The order of the low levels of He₃⁴⁺ beside a charge −1/2 (centred triangle, R = 1.25 bohr)

Two electrons move in the continuum around fixed point charges: He(1), He(2) and He(3) form an equilateral triangle, at a distance R from X at its centre, where R = 1.25. In atomic units Ĥ = h₁ + h₂ + 1/r₁₂, with h = −∇²/2 + (1/2)/r_X − 2/r_He(1) − 2/r_He(2) − 2/r_He(3). Energies omit the Coulomb energy among the centres, −3·1/1.25 + 3·4/2.165 ≈ 3.143. The point group is D3h, with X at (0, 0, 0), He(1) at (1.25, 0, 0), He(2) at (−0.63, 1.08, 0) and He(3) at (−0.63, −1.08, 0). Levels are numbered 1¹A₁′, 2¹A₁′, … in each sector. How much of their order can be proved?

Bounds are rounded outwards (lower ones down, upper ones up). Gaps come from the printed numbers.

The states of h below −0.75 are counted by the eigenvalues above 1 of its Birman–Schwinger kernel. Expanding that in 2024 Sturmians, with a bound on the rest, shows that eigenvalue number 29 is at most 0.962, so there are only 28: 6×a₁′ + 6×e′ + 3×a₂″ + 3×e″ + a₂′. Gaussian orbitals |i⟩ approximate those, and 3×a₁′ + a₂′ + 3×e′ + e″ more allow for correlation. Bounds on their residuals prove h ≥ Σ eᵢ|i⟩⟨i| − 0.75(1 − P), where P projects on all 40. These are the main ones used below, with their radius about the centre of |charge|, their mean inverse distance from each kind of centre (which shows where they sit) and their e:

orbital | √⟨r²⟩ | ⟨1/r_X⟩ | ⟨1/r_He(1)⟩ | e
1a₁′ | 1.36 | 0.90 | 0.95 | −3.702
1e′ | 1.50 | 0.76 | 1.02 | −3.304
1a₂″ | 1.93 | 0.64 | 0.54 | −1.983
2e′ | 2.17 | 0.55 | 0.55 | −1.729
2a₁′ | 2.4 | 0.70 | 0.54 | −1.639
3a₁′ | 2.4 | 0.50 | 0.53 | −1.554
1e″ | 2.5 | 0.48 | 0.46 | −1.433
3e′ | 3.1 | 0.40 | 0.42 | −1.353

Without repulsion a configuration has its bare energy, the sum of its e. A state with an electron outside P is only known to lie above −3.702 − 0.75 = −4.452, a ceiling on every bound from these orbitals. Bazley's projection restores part of the repulsion: by Cauchy–Schwarz, 1/r₁₂ is at least the operator that is (Q r₁₂ Q)⁻¹ on a set Q of configurations and 0 elsewhere, so that replacement lowers every level. Here Q holds all 1600 products, and the true Ĥ in the same space gives upper bounds (25 s). Each gap is relative to the level's distance below the one-electron ion at −3.701.

level | leading configuration (uncertified) | its bare energy | lower | upper | gap
1¹A₁′ | (1a₁′)² 91% | −3.702 − 3.702 = −7.404 | −6.790 | −6.775 | 0.49%
1³E′ | 1a₁′ 1e′ over 99% | −3.702 − 3.304 = −7.006 | −6.539 | −6.533 | 0.21%
1¹E′ | 1a₁′ 1e′ 61% | −3.702 − 3.304 = −7.006 | −6.340 | −6.326 | 0.53%
1³A₂′ | (1e′)² over 99% | −3.304 − 3.304 = −6.608 | −6.154 | −6.148 | 0.25%
2¹E′ | (1e′)² 57% | −3.304 − 3.304 = −6.608 | −5.759 | −5.677 | 4.1%
2¹A₁′ | (1e′)² 85% | −3.304 − 3.304 = −6.608 | −5.678 | −5.595 | 4.4%
1³A₂″ | 1a₁′ 1a₂″ 97% | −3.702 − 1.983 = −5.685 | −5.227 | −5.210 | 1.1%
1¹A₂″ | 1a₁′ 1a₂″ 94% | −3.702 − 1.983 = −5.685 | −5.173 | −5.142 | 2.2%
2³E′ | 1a₁′ 2e′ 94% | −3.702 − 1.729 = −5.431 | −4.990 | −4.979 | 0.86%
3¹E′ | 1a₁′ 2e′ 86% | −3.702 − 1.729 = −5.431 | −4.953 | −4.932 | 1.7%
1³A₁′ | 1a₁′ 2a₁′ 71% | −3.702 − 1.639 = −5.341 | −4.943 | −4.936 | 0.57%
3¹A₁′ | 1a₁′ 2a₁′ 54% | −3.702 − 1.639 = −5.341 | −4.907 | −4.893 | 1.2%
1¹E″ | 1e′ 1a₂″ 69% | −3.304 − 1.983 = −5.287 | −4.857 | −4.845 | 1.0%
1³E″ | 1e′ 1a₂″ 82% | −3.304 − 1.983 = −5.287 | −4.843 | −4.829 | 1.2%
2³A₁′ | 1a₁′ 3a₁′ 67% | −3.702 − 1.554 = −5.256 | −4.824 | −4.811 | 1.2%
4¹A₁′ | 1a₁′ 3a₁′ 44% | −3.702 − 1.554 = −5.256 | −4.784 | −4.761 | 2.2%
3³E′ | 1a₁′ 3e′ 91% | −3.702 − 1.353 = −5.055 | −4.723 | −4.715 | 0.79%
4¹E′ | 1a₁′ 3e′ 83% | −3.702 − 1.353 = −5.055 | −4.721 | −4.712 | 0.89%
2³E″ | 1a₁′ 1e″ 79% | −3.702 − 1.433 = −5.135 | −4.720 | −4.703 | 1.7%
2¹E″ | 1a₁′ 1e″ 64% | −3.702 − 1.433 = −5.135 | −4.683 | −4.654 | 3.0%
3³A₁′ | 1e′ 2e′ 88% | −3.304 − 1.729 = −5.033 | −4.666 | −4.658 | 0.84%
5¹A₁′ | 1e′ 2e′ 64% | −3.304 − 1.729 = −5.033 | −4.603 | −4.585 | 2.0%

The same calculation puts every other level at −4.576 or above, so exactly 6·1 + 6·2 + 5·3 + 5·6 = 63 states lie lower, counting each level's spin and spatial degeneracy. The proved order is 1¹A₁′ < 1³E′ < 1¹E′ < 1³A₂′ < {2¹E′, 2¹A₁′} < 1³A₂″ < 1¹A₂″ < 2³E′ < {3¹E′, 1³A₁′} < 3¹A₁′ < 1¹E″ < 1³E″ < 2³A₁′ < 4¹A₁′ < {3³E′, 4¹E′, 2³E″} < {2¹E″, 3³A₁′} < 5¹A₁′, with overlapping enclosures in braces. Repulsion puts 4¹E′ below 2¹E″, although 1a₁′ 3e′ starts 0.080 above 1a₁′ 1e″.

Separate Temple–Lehmann bounds with correlated Gaussians narrow 1¹A₁′ to [−6.77722549, −6.77722009], 1³E′ to [−6.53396647, −6.53395659] and 1¹E′ to [−6.3276315, −6.3276097].

Where one configuration makes up at least half of both a triplet and a singlet of the same symmetry, the best of these enclosures test Hund's rule. The means are those of the pure configuration in each spin:

configuration | levels | ⟨r₁₂⟩ | ⟨1/r₁₂⟩ | singlet − triplet | lower level
1a₁′ 1e′ | 1³E′, 1¹E′ | 2.28, 1.44 | 0.480, 1.01 | [0.20632509, 0.20635677] | triplet
1a₁′ 1a₂″ | 1³A₂″, 1¹A₂″ | 2.32, 2.10 | 0.497, 0.597 | [0.037, 0.085] | triplet
1a₁′ 2e′ | 2³E′, 3¹E′ | 2.42, 2.34 | 0.486, 0.569 | [0.026, 0.058] | triplet
1a₁′ 2a₁′ | 1³A₁′, 3¹A₁′ | 2.55, 2.46 | 0.473, 0.582 | [0.029, 0.050] | triplet
1e′ 1a₂″ | 1³E″, 1¹E″ | 2.31, 2.28 | 0.502, 0.543 | [−0.028, −0.002] | singlet
1a₁′ 3e′ | 3³E′, 4¹E′ | 3.21, 3.19 | 0.371, 0.411 | [−0.006, 0.011] | undecided
1a₁′ 1e″ | 2³E″, 2¹E″ | 2.68, 2.65 | 0.437, 0.474 | [0.020, 0.066] | triplet
1e′ 2e′ | 3³A₁′, 5¹A₁′ | 2.92, 2.67 | 0.385, 0.492 | [0.055, 0.081] | triplet